Which solvable potential comes closest to a sum of inverse powers in two dimensions?

In the continuum in two dimensions, H = −∇² + V(r) (ħ = 1, mass ½), with V(r) = −2/r − 0.25/r^(3/2). With n radial nodes, bound the levels (n = 1, |m| = 1), (n = 0, m = 0), (n = 1, m = 0) and (n = 2, m = 0) by pointwise comparison with solvable potentials. Errors, in brackets, are relative to the binding energy.

Bounds are rounded outwards (lower ones down, upper ones up). Errors and the gap come from the printed numbers.

Let U be V plus the centrifugal term. If U − W ≥ c everywhere, min–max puts each level above c plus W's level, and U − W ≤ c puts it below. Each c is proved in interval arithmetic, for rounded parameters. Only some of the forms tried are listed. On each side the last is the best, leaving aside any that barely improves on a simpler one. Errors are measured from the middle of the node count's interval.

For n = 1, |m| = 1, U = −2/r − 0.25/r^(3/2) + 0.75/r², and a validated node count gives −0.183664 < E < −0.183663.
- The Kratzer form, W = s(s − 1)/r² − b/r, has the level −b²/(2n + 2s)². With s = 1.41 and b = 2.09: W = 0.5781/r² − 2.09/r and U − W ≥ −0.00048, tightest at r ≈ 1.9 and ∞. Adding −(2.09/4.82)² ≈ −0.18802 gives E ≥ −0.1885 (2.6%).
- The Eckart form, W = s(s − 1)α²/sinh²(αr) − bα coth(αr), has the level −b²/(2n + 2s)² − α²(n + s)² if b > 2α(n + s)². With α = 0.032, s = 1.44 and b = 2.15: W = 0.0006488064/sinh²(0.032r) − 0.0688 coth(0.032r) and U − W ≥ 0.015579, tightest at r ≈ 8.0. Adding −(2.15/4.88)² − 0.07808² ≈ −0.200202 gives E ≥ −0.18463 (0.53%).
- The oscillator form, W = s(s − 1)/r² + b²r², has the level b(4n + 2s + 1). With s = 1.5 and b = 0.0167: W = 0.75/r² + 0.00027889r² and U − W ≤ −0.2001, tightest at r ≈ 16. Adding 0.0167·8 ≈ 0.1336 gives E ≤ −0.066 (64%).
- Coulomb, with s = 1.5 and b = 2.16: W = 0.75/r² − 2.16/r and U − W ≤ 0.00971, tightest at r ≈ 5.5. Adding −(2.16/5)² ≈ −0.18662 gives E ≤ −0.1769 (3.7%).
- From above, the search found no gain from moving s away from 1.5 in the Coulomb and oscillator forms.
The gap is 4.2%. This is how far the two best curves lie from U:
r | 1.1 | 5.4 | 8 | 11 | 15
probability inside r | 2% | 15% | 50% | 83% | 98%
Eckart, below | 0.0013 | 0.0004 | 1×10⁻⁷ | 0.0004 | 0.0017
Coulomb, above | 0.0810 | 3×10⁻⁶ | 0.0008 | 0.0020 | 0.0033

For n = 0, m = 0, U = −2/r − 0.25/r^(3/2) − 0.25/r², and a validated node count gives −10.37 < E < −10.36.
- The search found no useful lower bound of this kind.
- Coulomb, with s = 0.5 and b = 2.91: W = −0.25/r² − 2.91/r and U − W ≤ 1.79, tightest at r ≈ 0.17. Adding −(2.91/1)² ≈ −8.47 gives E ≤ −6.6 (36%).

For n = 1, m = 0, U = −2/r − 0.25/r^(3/2) − 0.25/r², and a validated node count gives −0.6630 < E < −0.6629.
- The search found no useful lower bound of this kind.
- Coulomb, with s = 0.5 and b = 2.27: W = −0.25/r² − 2.27/r and U − W ≤ 0.0467, tightest at r ≈ 1.9. Adding −(2.27/3)² ≈ −0.5725 gives E ≤ −0.525 (21%).

For n = 2, m = 0, U = −2/r − 0.25/r^(3/2) − 0.25/r², and a validated node count gives −0.2077 < E < −0.2076.
- The search found no useful lower bound of this kind.
- Coulomb, with s = 0.5 and b = 2.16: W = −0.25/r² − 2.16/r and U − W ≤ 0.0098, tightest at r ≈ 5.5. Adding −(2.16/5)² ≈ −0.1866 gives E ≤ −0.176 (15%).